Classical Heisenberg spins on the checkerboard lattice, with J₁, J₂, J₂′, J₄ and J₅

The infinite checkerboard lattice consists of the integer points (x, y) with x + y odd, with metric R² = x² + y². Only symmetries that also keep the grid of points with x and y both even count. Each site has a classical unit vector S in three dimensions, and H = Σ J Sᵢ·Sⱼ, counting each pair once, with couplings labelled by symmetry class.

class | R² | example | pairs per site
1 | 2 | (1,0) to (0,1) | 2
2 | 4 | (−1,0) to (1,0) | 1
2′ | 4 | (0,1) to (2,1) | 1
4 | 10 | (3,0) to (0,1) | 4
5 | 16 | (−3,0) to (1,0) | 1

Bound the ground-state energy per site, E₀, for (J₁, J₂, J₂′, J₄, J₅) = (3, −1, 1, −1, −1), (−6, 3, −4, 1, 3), (3, 1, 2, −1, −1) and (4, −2, −2, −1, 1).

Decimal bounds are rounded outwards (lower ones down, upper ones up). The field that saturates the spins is rounded up, and gaps come from the printed bounds.

The Luttinger–Tisza method relaxes |S| = 1 on every site to ⟨|S|²⟩ = 1 on average. The energy is then a quadratic form in Fourier modes, so E₀ ≥ min λ(k), where λ is the lowest eigenvalue of Λ = ½ Σ J e^(ik·r), summed over the separations r from one sublattice to another. Here k·r = ux + vy, and the sublattices are those of (0,1) and (1,0). The nonzero upper entries are
Λ₁₁ = J₂ cos 2v + J₂′ cos 2u + J₅ cos 4v
Λ₁₂ = 2J₁ cos u cos v + 2J₄(cos 3u cos v + cos u cos 3v)
Λ₂₂ = J₂ cos 2u + J₂′ cos 2v + J₅ cos 4u

Symmetric points of the zone, with some exact eigenvalues, are:
k₁ = (0°, 0°): J₂ + J₂′ + J₅ − 2J₁ − 4J₄, 2J₁ + J₂ + J₂′ + 4J₄ + J₅
k₂ = (90°, 0°): J₂ − J₂′ + J₅, J₂′ + J₅ − J₂
k₃ = (90°, 90°): J₅ − J₂ − J₂′ (×2)

For (3, −1, 1, −1, −1), in terms of each class's mean C = ⟨Sᵢ·Sⱼ⟩, the energy per site is E = 6C₁ − C₂ + C₂′ − 4C₄ − C₅ ≥ −13. A squared sum of the spins a, b, c, … of a cluster is never negative, and averaging it over the cluster's symmetry images constrains these means. Brackets give the classes of its pairs. Elaborate squares can do better than simple ones, but are listed only where they match the best bound from λ.
On the 6-site cluster a (0,−1), b (−1,0), c (1,0), d (−2,1), e (0,1), f (1,2) [ab, ac, bd, be, ce, ef in class 1; ae, bc in 2; cf, de in 2′; ad, bf in a further class 3, with R² = 8; af, cd, df in 4], ⟨|c + e + f − a − b − d|²⟩ = 6 + 4C₁ − 4C₂ − 6C₄, so L₁ = 3 + 2C₁ − 2C₂ − 3C₄ ≥ 0.
On the 5-site cluster a (0,−1), b (−1,0), c (1,0), d (3,0), e (0,1) [ab, ac, be, ce in 1; ae, bc, cd in 2; ad, de in 4; bd in 5], ⟨|a + b + c − 2d + e|²⟩ = 8 + 8C₁ − 8C₄ − 4C₅, so L₂ = 2 + 2C₁ − 2C₄ − C₅ ≥ 0.
On the square a (1,0), b (0,1), c (2,1), d (1,2) [ab, ac, bd, cd in 1; ad, bc in 2′], ⟨|a + b + c + d|²⟩ = 4 + 8C₁ + 4C₂′, so L₃ = 1 + 2C₁ + C₂′ ≥ 0.
On a (0,−1), b (1,0), c (3,0), d (0,1) [ab, bd in 1; ad, bc in 2; ac, cd in 4], ⟨|a + b − c + d|²⟩ = 4 + 4C₁ − 4C₄, so L₄ = 1 + C₁ − C₄ ≥ 0.
On a (−1,0), b (3,0), c (0,1), d (2,1) [ac, bd in 1; cd in 2′; ad, bc in 4; ab in 5], ⟨|b + d − a − c|²⟩ = 4 + 4C₁ − 2C₂′ − 4C₄ − 2C₅, so L₅ = 2 + 2C₁ − C₂′ − 2C₄ − C₅ ≥ 0. So E + 21/4 = (1/2)L₁ + (3/4)L₂ + (5/4)L₃ + (1/2)L₄ + (1/4)L₅ ≥ 0.
In floating point, λ = −3, −3, −1 at the symmetric points. The least found is −4.8931, at k = (55.1°, 0°). A grid of N steps along each reciprocal period misses at most B(2π/N)²/8, where B sums bounds on Λ's second derivatives in those phases. With B = 23, the grids N = 8, 64, 8192 (refined only where needed, in interval arithmetic) have the least λ = −4.6904, −4.8904, −4.8931, and so prove E₀ ≥ −6.5, −4.919, −4.8932. The eigenvector there would need |S|² = (1.47, 0.53) on the sublattices.
Coplanar spins at azimuth k·r + φ on the site at r (one φ for each sublattice), with k = (53.1°, 0°), φ = (0°, 180°), all at polar angle 90° (as whenever none is given), have C = (−0.60042, 0.36050, 0.36050, 0.16751, 0.07784) and E ≤ −4.3504. Noncoplanar spins, optimized in the 24-site cell with periods (6,0), (0,8) (directions not listed), have C = (−0.51357, 0.64906, 0.06133, 0.12295, 0.55899) and E ≤ −4.7199. So −4.8932 ≤ E₀ ≤ −4.7199. Relative to the size of the upper bound, the gaps were 175% (bonds), 11% (squares) and 3.7% (Luttinger–Tisza). The lower bound used only ⟨|S|²⟩ = 1, so it holds for every mode. The uniform mode has eigenvalue 1, so at magnetization M, E ≥ −4.8932 + 5.8932M², and a field h ≥ 11.79, which adds −hM, saturates the spins.

For (−6, 3, −4, 1, 3), E = −12C₁ + 3C₂ − 4C₂′ + 4C₄ + 3C₅ ≥ −26.
On (1,0), (−2,1), (0,1) [ac in 1; bc in 2′; ab in 4], L₆ = ⟨|a + b − c|²⟩ = 3 − 2C₁ − 2C₂′ + 2C₄ ≥ 0.
On the sites of L₂, ⟨|2b + c + d − a − e|²⟩ = 8 − 12C₁ + 8C₂ − 4C₄ + 4C₅, so L₇ = 2 − 3C₁ + 2C₂ − C₄ + C₅ ≥ 0.
On a (0,−1), b (−3,0), c (1,0), d (0,1) [ac, cd in 1; ad in 2; ab, bd in 4; bc in 5], L₈ = ⟨|b + 2c − a − d|²⟩ = 7 − 8C₁ + 2C₂ − 4C₄ + 4C₅ ≥ 0.
On a (−2,−1), b (−3,0), c (1,0), d (1,2), e (0,3) [ab, de in 1; cd in 2′; ac, ce in 4; bc in 5; ad, be in a further class 6, with R² = 18; ae, bd in a further class 7, with R² = 20], ⟨|a + b + 2c − d + e|²⟩ = 8 − 4C₂′ + 8C₄ + 4C₅, so L₉ = 2 − C₂′ + 2C₄ + C₅ ≥ 0.
On a (1,0), b (−2,1), c (0,1), d (1,2) [ac, cd in 1; ad, bc in 2′; ab, bd in 4], L₁₀ = ⟨|a + b − 2c + d|²⟩ = 7 − 8C₁ − 2C₂′ + 4C₄ ≥ 0. So E + 331/26 = (25/26)L₆ + (17/13)L₇ + (5/26)L₈ + (12/13)L₉ + (15/26)L₁₀ ≥ 0.
Here λ = −6, −4, 4 at the symmetric points. The least found is −93/8, at k = (37.8°, 37.8°). With B = 46, the grids N = 8, 64, 8192 have the least λ = −11.3320, −11.6172, −11.6250, and so prove E₀ ≥ −14.9, −11.673, −11.6251.
Coplanar spins with k = (37.8°, 37.8°), φ = (0°, 0°) have C = (0.62434, 0.24869, 0.24869, −0.31381, −0.87631) and E ≤ −11.6249. So −11.6251 ≤ E₀ ≤ −11.6249. The gaps were 124% (bonds), 9.5% (squares) and 0.0017% (Luttinger–Tisza, all from the grid and rounding).

For (3, 1, 2, −1, −1), E = 6C₁ + C₂ + 2C₂′ − 4C₄ − C₅ ≥ −14.
On (1,0), (−2,1), (1,2) [ac in 2′; ab, bc in 4], L₁₁ = ⟨|a − b + c|²⟩ = 3 + 2C₂′ − 4C₄ ≥ 0.
On the sites of L₂, L₁₂ = ⟨|a + b + c − d + e|²⟩ = 5 + 8C₁ + 2C₂ − 4C₄ − 2C₅ ≥ 0. So E + 5 = L₃ + (1/2)L₁₁ + (1/2)L₁₂ ≥ 0.
Here λ = 0, −2, −4 at the symmetric points. The least found is −9/2, at k = (60°, 60°). With B = 23, the grids N = 8, 64, 8192 have the least λ = −4.4142, −4.4984, −9/2, and so prove E₀ ≥ −6.2, −4.527, −4.5001.
Coplanar spins with k = (60°, 60°), φ = (0°, 180°) have C = (−1/4, −1/2, −1/2, 1/2, −1/2) and E = −9/2. So −4.5001 ≤ E₀ ≤ −9/2. The gaps were 211% (bonds), 11% (squares) and 0.0022% (Luttinger–Tisza, all from the grid and rounding).

For (4, −2, −2, −1, 1), E = 8C₁ − 2C₂ − 2C₂′ − 4C₄ + C₅ ≥ −17.
On (−1,0), (1,0), (3,0) [ab, bc in 2; ac in 5], L₁₃ = ⟨|a − b + c|²⟩ = 3 − 4C₂ + 2C₅ ≥ 0.
On the sites of L₁₀, L₁₄ = ⟨|a − b + 2c + d|²⟩ = 7 + 8C₁ − 2C₂′ − 4C₄ ≥ 0. So E + 17/2 = (1/2)L₁₃ + L₁₄ ≥ 0.
Here λ = −7, 1, 5 at the symmetric points. The least found is −17/2, at k = (30°, 30°).
Coplanar spins with k = (30°, 30°), φ = (0°, 180°) have C = (−3/4, 1/2, 1/2, 0, −1/2) and E = −17/2. So E₀ = −17/2. The gaps were 100% (bonds) and 0 (squares).